The electron repulsion of Br₂ from density matrices under an energy cap

Br₂ has a bond of 2.32 Å along z. Ĥ is the Coulomb Hamiltonian of 10 electrons (60 more are frozen) in 8 orbitals: 8σg² 4πu⁴ 4πg⁴ of Hartree–Fock (RHF) in cc-pVTZ, and the span of their 3 most occupied MP2 natural virtuals. Its rounded integrals define a finite-basis problem, not the continuum one. Energies are in mEh, with totals counted from E(RHF) = −5144.915 Eh. The Fock levels are 8σg −530, 4πu −502, 4πg −408, 8σu 57 and 5πu 473. Percentages are uncertified weights of vectors in excitations i → a of the RHF determinant (only the largest are listed).

ψ is the lowest of 178 ¹Ag states (in D₂h), and A is the electron repulsion, Σ1/r_ij over pairs of the 10 active electrons (in Eh). Operators are projected on these states. Enclose ⟨A⟩ in ψ by semidefinite programs over the 196 elements of the one- and two-electron density matrices, given the electron number N, the spin S and an upper bound U on the energy. Bounds are rounded outwards. Widths are taken from the printed bounds; other table entries, intermediate steps and diagnostics use unrounded values.

On the ¹Ag states, verified factorizations give A₋ = 13.54 ≤ A ≤ A₊ = 16.2. Every state has ⟨O†O⟩ ≥ 0 for O ~ aa (D), a†a† (Q) and a†a (G), and ⟨O†O + OO†⟩ ≥ 0 for aaa (T1) and a†aa (T2). For O ~ a†a that keep its spin and spatial symmetry, the eigenstate ψ also obeys 2 Brillouin equations ⟨[Ĥ, O]⟩ = 0 (B) and, being the lowest, stability, ⟨[O†, [Ĥ, O]]⟩ ≥ 0 (St). So ⟨A⟩ lies between the extremes of A over all density matrices that pass these tests and have ⟨Ĥ⟩ ≤ U; no gap is needed. With U = −44.89, from full CI, verified dual solutions give these intervals, whose widths are in units of 0.0661, the distance from RHF's 13.7923 to the uncertified true 13.7262:
conditions | largest block | seconds | energy ≥ | ⟨A⟩ | width
D and occupations ≤ 2 | 10 | 0.11 | −4187 | [8.89, 13.87] | 75
DQ | 10 | 0.16 | −199 | [13.23, 13.80] | 8.6
DQG | 12 | 0.31 | −51.2 | [13.683, 13.755] | 1.1
DQG + B | 12 | 0.34 | −51.2 | [13.696, 13.741] | 0.68
DQG + T1 + T2 | 74 | 5.9 | −45.07 | [13.719, 13.732] | 0.20
DQG + T1 + T2 + B | 74 | 5.9 | −45.07 | [13.7224, 13.7292] | 0.10

B removes 38% of the DQG width. It cannot raise the energy bound, since the relaxed set is closed under orbital rotations. T1 and T2 take the distance from that bound to U from 6.31 to 0.18, for which a square-root law predicts a width of 0.072×√(0.18/6.31) ≈ 0.012; it is 0.013. Keeping occupations between 0 and 2, DQG + B gives [13.689, 13.742] without D, [13.669, 13.747] without Q and [13.23, 13.78] without G.

On states of this N and S, with the squares O†O sorted by O's spin, the DQG certificates read, with rounded multipliers, A − 13.683 ⪰ 0.00249(U − Ĥ) + squares, whose mean in ψ includes 63% from singlet G, 17% from singlet Q and 8.6% from triplet G; and 13.755 − A ⪰ 0.00319(U − Ĥ) + squares, whose mean in ψ includes 59% from singlet G, 24% from triplet G and 9.0% from triplet Q. DQG's extreme one-electron density matrices (uncertified) differ most in:
element | at the minimum | in ψ | at the maximum
4πu–5πu | −0.041 | 0.018 | 0.083
8σg | 1.921 | 1.950 | 1.969
8σu | 0.088 | 0.053 | 0.047
5πu (one orbital) | 0.026 | 0.014 | 0.014
The minimum has |⟨[Ĥ, O]⟩| = 120 for the rotation of 4πu into 5πu, and a violated doublet T2 condition, led by a†(8σu) a(8σg) a(5πu). The maximum has |⟨[Ĥ, O]⟩| = 120 for the rotation of 4πu into 5πu, and a violated doublet T2 condition, led by a†(5πu) a(5πu) a(4πg).

Looser caps give these intervals, beside the extremes over genuine states under the same cap:
cap U | all ¹Ag states (uncertified) | DQG | DQG + B | DQG + B + St
none | – | [13.53, 16.24] | [13.59, 16.11] | [13.59, 14.75]
0 (RHF) | [13.65, 13.84] | [13.63, 13.84] | [13.66, 13.81] | [13.66, 13.81]
−43.5 (CISD) | [13.710, 13.743] | [13.679, 13.759] | [13.694, 13.744] | [13.694, 13.744]
−44.89 (full CI) | [13.7247, 13.7276] | [13.683, 13.755] | [13.696, 13.741] | [13.696, 13.741]

Under the RHF cap, DQG + B gives a narrower interval than perfect knowledge of which density matrices belong to states would. With no cap, B and St leave 43% of DQG's interval, and B alone 93%. The RHF value, 13.79225, is first excluded by DQG, and DQG + T1 + T2 + B proves that correlation in this space lowers ⟨A⟩ by 0.0630 to 0.0699 Eh.